Bazley against Temple for (Σ⁻, p̄, ¹¹B)

With rounded mass ratios and Coulomb forces alone, (Σ⁻, p̄, ¹¹B) has masses 5/4, 1 and 11 and charges −1, −1 and 5. In the 3D continuum (ħ = 1),
H = 0.4p₁² + p₂²/2 + p₃²/22 + 1/r₁₂ − 5/r₁₃ − 5/r₂₃.
E is the bottom of the spectrum at zero total momentum.

Final and intermediate bounds are rounded outwards (lower ones down, upper ones up), with the masses around a fixed centre rounded up. Gaps come from the printed bounds.

1. Bazley's projection. Since p₃² = (p₁ + p₂)² = p₁²/5 − p₂²/4 + (5/4)(0.8p₁ + p₂)², the kinetic energy is at least that of masses 11/9 and 1.03 around a fixed centre. Without 1/r₁₂ the ground state is exp(−55r₁₃/9 − 5.15r₂₃), at −275/18 − 103/8 = −2027/72, and the next level is 309/32 higher. That alone gives E ≥ −28.153. The bare ground state has ⟨r₁₂⟩ = 3/(110/9) + 3/10.3 − (3·(55/9)² + 7·(55/9)·5.15 + 3·5.15²)/(2·(2027/180)³) ≤ 0.3925, so by Cauchy–Schwarz 1/r₁₂ is at least 1/0.3925 times its projector. That lifts this one state and leaves the next level where it is.
E ≥ −2027/72 + min(1/0.3925, 309/32) ≥ −25.606. It also shows that H's second level is at least −18.497.

2. Unscreened exponents. For ψ = exp(−5.61r₁₃ − 4.58r₂₃),
Hψ/ψ = −28007169/1100000 − 0.002/r₁₃ − 1/(275r₂₃) + 1/r₁₂ − 2.3358·cos θ, with θ the angle at 3.
1/r₁₃ has mean and standard deviation 5.61, and 1/r₂₃ has 4.58; cos θ has mean 0 and variance 1/3. These are independent. Particle 2's cloud has the potential 1/r − (4.58 + 1/r)e^(−9.16r), and ⟨1/r₁₂²⟩ = ∫k dk/((1 + k²/125.8884)(1 + k²/83.9056))².
⟨1/r₁₂⟩ = 5.61·4.58·(5.61² + 3·5.61·4.58 + 4.58²)/10.19³ ≈ 3.1453995
⟨1/r₁₂²⟩ = 2·25.6938²·52.4485/10.4957² − 8·25.6938⁴·ln(5.61/4.58)/10.4957³ ≈ 16.919495, so Var(1/r₁₂) ≈ 7.0260
⟨1/(r₁₂r₁₃)⟩ = 5.61²·4.58·14.77/10.19² ≈ 20.503279, so their covariance is about 2.8576
⟨1/(r₁₂r₂₃)⟩ = 4.58²·5.61·15.8/10.19² ≈ 17.906163, so their covariance is about 3.5002
⟨cos θ/r₁₂⟩ = 25.6938²/10.19³ ≈ 0.62393
H's mean is −28007169/1100000 − 0.002·5.61 − (1/275)·4.58 + 3.1453995, between −22.344 and −22.343, so E ≤ −22.343. Its variance, about (0.002·5.61)² + ((1/275)·4.58)² + 2.3358²/3 + 7.0260 − 0.004·2.8576 − (2/275)·3.5002 − 4.6716·0.62393, is at most 5.894.
Temple's inequality, mean − variance/(second level − mean), gives E ≥ −22.344 − 5.894/(22.343 − 18.497) ≥ −23.877.

3. Screened exponents. For ψ = exp(−5.4r₁₃ − 4.2r₂₃),
Hψ/ψ = −62181/2750 − 52/(275r₁₃) − 23/(55r₂₃) + 1/r₁₂ − (567/275)·cos θ.
1/r₁₃ has mean and standard deviation 5.4, and 1/r₂₃ has 4.2.
⟨1/r₁₂⟩ = 5.4·4.2·(5.4² + 3·5.4·4.2 + 4.2²)/9.6³ ≈ 2.943896
⟨1/r₁₂²⟩ = 2·22.68²·46.8/11.52² − 8·22.68⁴·ln(5.4/4.2)/11.52³ ≈ 14.83713, so Var(1/r₁₂) ≈ 6.1706
⟨1/(r₁₂r₁₃)⟩ = 5.4²·4.2·13.8/9.6² ≈ 18.33891, so their covariance is about 2.4419
⟨1/(r₁₂r₂₃)⟩ = 4.2²·5.4·15/9.6² ≈ 15.50391, so their covariance is about 3.1395
⟨cos θ/r₁₂⟩ = 22.68²/9.6³ ≈ 0.58140
H's mean is −62181/2750 − (52/275)·5.4 − (23/55)·4.2 + 2.943896, between −22.445 and −22.444, so E ≤ −22.444. Its variance, about ((52/275)·5.4)² + ((23/55)·4.2)² + (567/275)²/3 + 6.1706 − (104/275)·2.4419 − (46/55)·3.1395 − (1134/275)·0.58140, is at most 5.769.
Temple's inequality gives E ≥ −22.445 − 5.769/(22.444 − 18.497) ≥ −23.907.

4. Retuned exponents, aimed at Temple's bound. For ψ = exp(−5.5r₁₃ − 4.4r₂₃),
Hψ/ψ = −24.035 − 0.1/r₁₃ − 0.2/r₂₃ + 1/r₁₂ − 2.2·cos θ.
1/r₁₃ has mean and standard deviation 5.5, and 1/r₂₃ has 4.4.
⟨1/r₁₂⟩ = 5.5·4.4·(5.5² + 3·5.5·4.4 + 4.4²)/9.9³ ≈ 3.048011
⟨1/r₁₂²⟩ = 2·24.2²·49.61/10.89² − 8·24.2⁴·ln(5.5/4.4)/10.89³ ≈ 15.89474, so Var(1/r₁₂) ≈ 6.6044
⟨1/(r₁₂r₁₃)⟩ = 5.5²·4.4·14.3/9.9² ≈ 19.41975, so their covariance is about 2.6557
⟨1/(r₁₂r₂₃)⟩ = 4.4²·5.5·15.4/9.9² ≈ 16.73086, so their covariance is about 3.3196
⟨cos θ/r₁₂⟩ = 24.2²/9.9³ ≈ 0.60357
H's mean is −24.035 − 0.1·5.5 − 0.2·4.4 + 3.048011, between −22.417 and −22.416, so E ≤ −22.416. Its variance, about (0.1·5.5)² + (0.2·4.4)² + 2.2²/3 + 6.6044 − 0.2·2.6557 − 0.4·3.3196 − 4.4·0.60357, is at most 4.780.
Temple's inequality gives E ≥ −22.417 − 4.780/(22.416 − 18.497) ≥ −23.637.

Result: −23.637 ≤ E ≤ −22.444. Relative to the trial state's total binding, 22.444, the gaps are 25.4% (no repulsion), 14.1% (Bazley), 6.4% (Temple, unscreened exponents), 6.5% (Temple, screened exponents) and 5.3% (Temple, retuned exponents). A large basis gives −22.487 (uncertified), 1.15 above the lower bound and 0.043 below the upper. By Eckart's inequality, the ground state's weight in exp(−5.4r₁₃ − 4.2r₂₃) is at least (22.444 − 18.497)/(23.637 − 18.497) ≥ 0.76.